Temple's bound for H₇⁶⁺ as a piece of the body-centred cubic lattice

Nuclei 1–7, each of charge 1, are fixed at (0,0,1), (0,2,1), (1,1,0), (1,1,2), (2,0,1), (2,2,1) and (3,3,2), in units of 2/√3. An electron in ℝ³, at distances r₁, …, r₇ from them, has H = −½Δ − 1/r₁ − … − 1/r₇ in atomic units. We enclose its ground energy E from a trial function's mean ⟨H⟩ and variance σ².

Bounds are rounded outwards (lower ones down, upper ones up), and gaps come from the printed numbers. Each basis's ⟨H⟩ and Eckart's numerator are rounded up, and ρ and Eckart's denominator down.

The point group Cs makes the sites within {2,5} equivalent. The distances, which the sums use unrounded, are
site | to 1 | to 2 | to 3 | to 4 | to 5 | to 6 | to 7 | others' charge/distance, summed | ⟨H⟩ in its 1s orbital
1 | 0 | 2.31 | 2 | 2 | 2.31 | 3.27 | 5.03 | 2.37 | −2.79
2 | 2.31 | 0 | 2 | 2 | 3.27 | 2.31 | 3.83 | 2.43 | −2.85
3 | 2 | 2 | 0 | 2.31 | 2 | 2 | 4 | 2.68 | −3.06
4 | 2 | 2 | 2.31 | 0 | 2 | 2 | 3.27 | 2.74 | −3.11
6 | 3.27 | 2.31 | 2 | 2 | 2.31 | 0 | 2 | 2.67 | −3.06
7 | 5.03 | 3.83 | 4 | 3.27 | 3.83 | 2 | 0 | 1.78 | −2.25

The ground state has no node, so the group leaves it unchanged, and all trial functions below are invariant too. If ρ is at most the next level of that symmetry, then ⟨(H−E)(H−ρ)⟩ ≥ 0, so E ≥ ⟨H⟩ − σ²/(ρ − ⟨H⟩) once ⟨H⟩ < ρ. Birman–Schwinger with N Sturmian shells on each of the 7 sites and a bounded tail certifies these floors under the first three such levels:
N | lowest | second | third | time
2 | −4.67 | −4.54 | −4.50 | 30 ms
4 | −3.68 | −3.06 | −2.97 | 40 ms
6 | −3.61 | −2.94 | −2.85 | 0.1 s
8 | −3.60 | −2.92 | −2.82 | 0.6 s
10 | −3.597 | −2.915 | −2.814 | 2.8 s
So take ρ = −2.92.

As a first trial function u, add up
5e^(−1.2r₁²);
6e^(−1.2rᵢ²) for i = 2,5;
e^(−0.15r₃²) + 9e^(−1.2r₃²);
e^(−0.15r₄²) + 10e^(−1.2r₄²);
2e^(−0.15r₆²) + 8e^(−1.2r₆²);
−e^(−0.15r₇²) + e^(−1.2r₇²).
With T = −½Δ and V = T − H, normalized u has ⟨T⟩ = 0.588, ⟨V⟩ = 3.978, ‖Tu‖² = 1.370, 2⟨Tu,Vu⟩ = 6.216 and ⟨V²⟩ = 17.280. So ⟨H⟩ is in [−3.390, −3.389] and σ² = ‖Hu‖² − ⟨H⟩² ≈ 1.370 − 6.216 + 17.280 − 11.489, from unrounded integrals, is at most 0.946, which gives E ≥ −3.390 − 0.946/0.469 ≥ −5.41.

Now give each site Gaussians with exponents 0.03×2.5ʲ, j = 0–31 for s, 1–10 for p, 1–6 for d and 2–4 for f, and keep their combinations of that symmetry; the interval integrals take 20 s. Temple uses the Ritz vector, and Lehmann's bound is Temple's maximized over the basis, which grows in j or in angular momentum, whichever gives the smaller σ². The split is the percentage of σ² within 0.1 of a site, from 0.1 to 1, and beyond 1 (uncertified).
basis | size | ⟨H⟩ | σ² ≤ | split | Temple | Lehmann | its gap/(−E)
s, j≤3 | 24 | −3.479 | 0.663 | 29/49/22 | −4.67 | −4.60 | 31%
s, j≤6 | 42 | −3.522 | 0.451 | 52/24/24 | −4.28 | −4.18 | 18%
s, j≤10 | 66 | −3.524 | 0.241 | 23/30/47 | −3.93 | −3.85 | 9.1%
sp, j≤10 | 196 | −3.5903 | 0.0612 | 77/10/13 | −3.682 | −3.676 | 2.4%
sp, j≤15 | 226 | −3.5903 | 0.0188 | 28/32/40 | −3.619 | −3.615 | 0.69%
spd, j≤15 | 346 | −3.59309 | 0.00522 | 95/2/3 | −3.6009 | −3.6006 | 0.21%
spd, j≤20 | 376 | −3.59309 | 0.000778 | 69/15/16 | −3.5943 | −3.5941 | 0.028%
spd, j≤25 | 406 | −3.593093 | 0.000333 | 27/36/37 | −3.59359 | −3.59344 | 0.0097%
spdf, j≤25 | 487 | −3.5931131 | 6.94×10⁻⁵ | 79/14/7 | −3.593217 | −3.593208 | 0.0026%
spdf, j≤31 | 523 | −3.5931131 | 2.16×10⁻⁵ | 33/45/22 | −3.593146 | −3.593139 | 0.00072%
In the last row Temple's bound is 2.16×10⁻⁵/0.673 ≈ 3.2×10⁻⁵ under ⟨H⟩, and beats the Sturmian floor −3.597.

Raising the top exponent from 27940 to 2.7×10⁶ divides σ² by 6.7 and lifts Temple's bound by 0.0066, while the unrounded ⟨H⟩ moves by 7×10⁻⁹. A missing cusp costs variance in proportion to (charge × ψ)² at the site. The best ψ has |ψ| = 0.19 at {1}, |ψ| = 0.21 at {2,5}, |ψ| = 0.34 at {3}, |ψ| = 0.37 at {4}, |ψ| = 0.29 at {6} and |ψ| = 0.024 at {7}, which, counting every site, predicts shares of 8%, 19%, 25%, 30%, 18% and <1%; within 0.1 of the sites, the row spd, j≤15 has 8%, 20%, 25%, 29%, 18% and <1%.

Leaving out some of the 523 functions moves the two unrounded bounds as follows:
left out | ⟨H⟩ rises by | Lehmann falls by
j>10 | 6.2×10⁻⁶ | 0.068
exponents up to 0.075 | 4.1×10⁻⁸ | 5.0×10⁻⁷
p | 0.0010 | 0.016
d | 0.0013 | 0.0074
f | 1.9×10⁻⁵ | 0.00023
those on {1} | 0.0022 | 0.0030
those on {2,5} | 0.0061 | 0.052
those on {3} | 0.0071 | 0.025
those on {4} | 0.0085 | 0.042
those on {6} | 0.0052 | 0.0049
those on {7} | 5.3×10⁻⁵ | 0.00023

The second level's floor from N = 2, −4.54, is under E itself and can't serve as ρ. With ρ = −3.06 from N = 4, Temple's last gap would be 4.1×10⁻⁵ in place of 3.2×10⁻⁵. Lehmann's method with two levels under ρ = −2.82 gives E ≥ −3.593135. Its floor for the second level of this symmetry, with the second Ritz value, puts that level in [−2.90915, −2.90874], which is [0.68396, 0.68440] above E. By Eckart's inequality, at most (⟨H⟩ − E)/(ρ − E) ≤ 2.2×10⁻⁵/0.673 ≤ 3.3×10⁻⁵ of the last Ritz vector's squared norm lies outside the true state. Altogether −3.593135 ≤ E ≤ −3.5931131.